Extinction rate of a population with infection and death by crowding

Each site of an infinite chain is empty (0) or holds a particle (1). Strings of adjacent sites change as follows:
1 → 0 at rate 1
10 → 11 and 01 → 11 at rate 0.5 each
111 → 101 at rate 0.5
Bound the gap α above the empty state: the supremum of the rates at which the mean particle number decays exponentially from every finite start.

Bounds are rounded outwards (lower ones down, upper ones up). The percentage width comes from the printed bounds.

Let [w] count the occurrences of a pattern w, with * for any site, and let a prime denote the expected rate of change. Empty sites can be eliminated, as in [10] = [1] − [11]. Then
[1]′ = −[11] − 0.5[111]
[11]′ = [1] − 3[11] + [1*1] − 2[111]
[1*1]′ = [11] − 2[1*1] − [111] + [1**1] − 0.5[1*11] − 0.5[11*1] − [1111]
[111]′ = [11] + [1*1] − 5.5[111] + 0.5[1*11] + 0.5[11*1] − 2[1111]

Lower bounds. These equations need not close. It is enough to find a combination F, at least a multiple of the particle number, with F′ ≤ −γF in every finite configuration; then α ≥ γ.
- F = [1] has F′ = −[11] − 0.5[111]. On the configurations 1, 11, 101, 111, 1001, 1011, 1101, 1111, −F′/F is 0, 0.50, 0, 0.83, 0, 0.33, 0.33, 1.00. In general −F′ = [11] + 0.5[111] ≥ 0, which does not show decay.
- F = 50[1] − 19[11] = 31[1] + 19[01] has F′ = −19[1] + 7[11] − 19[1*1] + 13[111]. On the configurations 1, 11, 101, 111, 1001, 1011, 1101, 1111, −F′/F is 0.38, 0.38, 0.57, 0.44, 0.38, 0.53, 0.53, 0.47. In general −F′ − 0.38F = 0.22[11] + 19[101] + 6[111] ≥ 0, so α ≥ 0.38.
- F = 50[1] − 21[11] − 9[1*1] + 6[111] = 26[1] + 15[01] + 9[001] + 3[011] has F′ = −21[1] + 10[11] + 3[1*1] − 7[111] − 9[1**1] + 7.5[1*11] + 7.5[11*1] − 3[1111]. On the configurations 1, 11, 101, 111, 1001, 1011, 1101, 1111, −F′/F is 0.42, 0.41, 0.43, 0.45, 0.51, 0.43, 0.43, 0.45. In general −F′ − 0.4F = 0.2[1] + 1.4[101] + 1.4[111] + 0.8[0010] + 3[0111] + 9[1001] + 0.7[1011] + 1.5[1101] ≥ 0, so α ≥ 0.4.

Upper bounds. Ending the process once its particles span more than 3 sites only speeds the decay. The shapes 1, 11, 101, 111 then have the generator G = [[−2,1,0,0], [2,−3,0,1], [2,0,−4,1], [0,2,1.5,−4.5]]. The vector f = (38, 50, 35, 40) has −Gf = (26, 34, 24, 27.5) ≤ 0.688f, so α ≤ 0.688. Widths 2, 4, 6, 9, 12 with f optimized give 1.00, 0.554, 0.463, 0.4337, 0.42916 (the last in 4 s).

An F with F′ ≥ −γF likewise gives α ≤ γ. Linear programs over the patterns up to each length, verified in integers, give:
length | α ≥ | α ≤ | seconds
1 | none | 1.50 | 0.2
2 | 0.381 | 0.698 | 0.2
3 | 0.414 | 0.532 | 0.2
4 | 0.4263 | 0.474 | 0.2
5 | 0.4279 | 0.451 | 0.3
6 | 0.42823 | 0.440 | 0.6
8 | 0.42832 | 0.4314 | 10

So 0.42832 ≤ α ≤ 0.42916, a width of 0.20% of the upper bound. Of the lengths tried, 2 is the first to prove exponential extinction.